One electron on the bare nuclei of C₂H₆FN (SMILES NCCF)

The 10 nuclei of C₂H₆FN are fixed by this idealized Z-matrix, in bohr and degrees:
N1
C2 N1 2.75
C3 C2 2.9 N1 112
F4 C3 2.6 C2 109 N1 65
H5 N1 1.95 C2 109 C3 −170
H6 N1 1.95 C2 108 C3 −55
H7 C2 2.05 N1 109 H5 70
H8 C2 2.05 N1 109 H5 −50
H9 C3 2.05 C2 112 N1 −55
H10 C3 2.05 C2 111 N1 −175
One nonrelativistic electron in ℝ³ has H = −½Δ − Σ Zᵢ/rᵢ in atomic units. We enclose the deepest levels of this ion, C₂H₆FN³³⁺.

Bounds are rounded outwards (lower ones down, upper ones up). Percentages come from the printed numbers.

Near a nucleus Z, the other 9 attract by Φ + U₁ + U₂ + …, where the multipole Uₗ has the angular mean square (Mₗrˡ)²/(2l+1), so M₁ is the field. Its 1s level should be near e = −Z²/2 − Φ. Distances are shown rounded, but all sums use them unrounded.
N1: Φ = 6/2.75 + 6/4.68 + 9/5.48 + 2×1/1.95 + 2×1/3.93 + 1/5.16 + 1/6.45 ≈ 6.987, so e ≈ −31.487. The fields, 0.79 from C2, 0.30 from F4, 0.27 from C3, 0.26 from H5 and 5 more, combine to M₁ = 1.26; M₂ = 0.306 and M₃ = 0.188.
C2: Φ = 7/2.75 + 6/2.9 + 9/4.48 + 1/3.85 + 1/3.83 + 2×1/2.05 + 1/4.13 + 1/4.11 ≈ 8.604, so e ≈ −26.604. The fields, 0.93 from N1, 0.71 from C3, 0.45 from F4, 0.24 from H7 and 5 more, combine to M₁ = 1.07; M₂ = 0.260 and M₃ = 0.250.
C3: Φ = 7/4.68 + 6/2.9 + 9/2.6 + 1/6.35 + 1/4.97 + 2×1/4.05 + 2×1/2.05 ≈ 8.853, so e ≈ −26.853. The fields, 1.3 from F4, 0.71 from C2, 0.32 from N1, 0.24 from H9 and 5 more, combine to M₁ = 1.25; M₂ = 0.359 and M₃ = 0.310.
F4: Φ = 7/5.48 + 6/4.48 + 6/2.6 + 1/7.11 + 1/4.77 + 1/6.22 + 1/4.87 + 1/3.79 + 1/3.80 ≈ 6.167, so e ≈ −46.667. The fields, 0.89 from C3, 0.30 from C2, 0.23 from N1, 0.070 from H9 and 5 more, combine to M₁ = 1.49; M₂ = 0.399 and M₃ = 0.132.

Cutting space into disjoint balls and their exterior, with Neumann conditions, lowers every level. For a nucleus alone in a ball of radius d, the slopes of hydrogen's regular s and p solutions at Zd give floors, in units of Z²: F (d = 1.2) has its first two levels above −0.501×81 and −0.136×81; N (d = 0.8) has its first two levels above −0.503×49 and −0.181×49; C (d = 0.9) has its first two levels above −0.504×36 and −0.183×36; H (d = 0.6) has no level under −2.557. In F4's ball the others attract by at most Σ Z/(distance − 1.2) ≈ 7/4.28 + 6/3.28 + 6/1.4 + 1/5.91 + 1/3.57 + 1/5.02 + 1/3.67 + 1/2.59 + 1/2.60, which rounds up to 9.5. The exterior's potential is harmonic, so it is lowest on some ball's surface. For each ball, here are that attraction, the floors under its first two levels, and the floor under the potential on its surface.
ball | others | first | second | surface
N1 | 9.4 | −34.1 | −18.3 | −18.2
C2 | 12.4 | −30.6 | −19.0 | −19.1
C3 | 13.0 | −31.2 | −19.6 | −19.7
F4 | 9.5 | −50.1 | −20.6 | −17.0
H6 (the worst H) | 11.8 | −14.4 | – | −13.5
So at most 4 levels lie under ρ = −20.6, set by F4's second level, and the ground energy is at least −50.1, against −578 for the united atom.

With that count, Temple's lower bound lies about σ²/(−20.6 − e) under the energy of a trial function with variance σ². A plain 1s has σ² ≈ M₁²/Z² + 9M₂²/2Z⁴ + 45M₃²/Z⁶. The factor 1 + Σ Uₗ(1/(lZ²) + r/((l+1)Z)), over l ≤ L, cancels those multipoles and gains about 9M₁²/4Z⁴ + 15M₂²/2Z⁶ + 525M₃²/8Z⁸.
N1: σ² ≈ 1.26²/49 + 0.306²/534 + 0.188²/2614 ≈ 0.033, and with every remainder bounded it is at most 0.033, costing 0.033/10.9 = 0.0030. Polarizing gains 0.0015 + 6.0×10⁻⁶ + 4.0×10⁻⁷, and leaves σ² ≤ 0.00028, 3.8×10⁻⁵, 2.2×10⁻⁵ for L = 1, 2, 3.
C2: σ² ≈ 1.07²/36 + 0.260²/288 + 0.250²/1037 ≈ 0.032, and with every remainder bounded it is at most 0.033, costing 0.033/6.00 = 0.0055. Polarizing gains 0.0020 + 1.1×10⁻⁵ + 2.4×10⁻⁶, and leaves σ² ≤ 0.00038, 0.00013, 4.6×10⁻⁵ for L = 1, 2, 3.
C3: σ² ≈ 1.25²/36 + 0.359²/288 + 0.310²/1037 ≈ 0.044, and with every remainder bounded it is at most 0.045, costing 0.045/6.25 = 0.0072. Polarizing gains 0.0027 + 2.1×10⁻⁵ + 3.8×10⁻⁶, and leaves σ² ≤ 0.00074, 0.00021, 8.8×10⁻⁵ for L = 1, 2, 3.
F4: σ² ≈ 1.49²/81 + 0.399²/1458 + 0.132²/11810 ≈ 0.028, and with every remainder bounded it is at most 0.028, costing 0.028/26.1 = 0.0011. Polarizing gains 0.00076 + 2.2×10⁻⁶ + 2.7×10⁻⁸, and leaves σ² ≤ 0.00015, 6.5×10⁻⁶, 4.5×10⁻⁶ for L = 1, 2, 3.

Lehmann's method treats the 4 functions together: if (H−λ)(H−ρ) is negative on the span of m of them, m levels lie between λ and ρ. Terms between sites are bounded by Cauchy–Schwarz. This and Ritz's upper bounds take 0.5 s of interval arithmetic. The table has each level's enclosure without polarization, its widths before rounding as L grows, and the best enclosure.
level | near | L=0 | widths at L=1, 2, 3 | best | width/Φ
1 | F4 | [−46.6686, −46.6674] | 5×10⁻⁶, 2×10⁻⁷, 1×10⁻⁷ | [−46.6682551, −46.6682548] | 5×10⁻⁶%
2 | N1 | [−31.4905, −31.4874] | 2×10⁻⁵, 3×10⁻⁶, 2×10⁻⁶ | [−31.488955, −31.488953] | 3×10⁻⁵%
3 | C3 | [−26.8605, −26.8533] | 0.0001, 3×10⁻⁵, 1×10⁻⁵ | [−26.85610, −26.85607] | 0.0003%
4 | C2 | [−26.6099, −26.6044] | 6×10⁻⁵, 2×10⁻⁵, 8×10⁻⁶ | [−26.606462, −26.606453] | 0.0001%

The C levels spread over at least 0.249, from C3 up to C2. To more digits C3's e is in [−26.8533171, −26.8533170], so level 3 lies between 0.00275 and 0.00279 below it. The balls' −50.1 was 7.4% too low.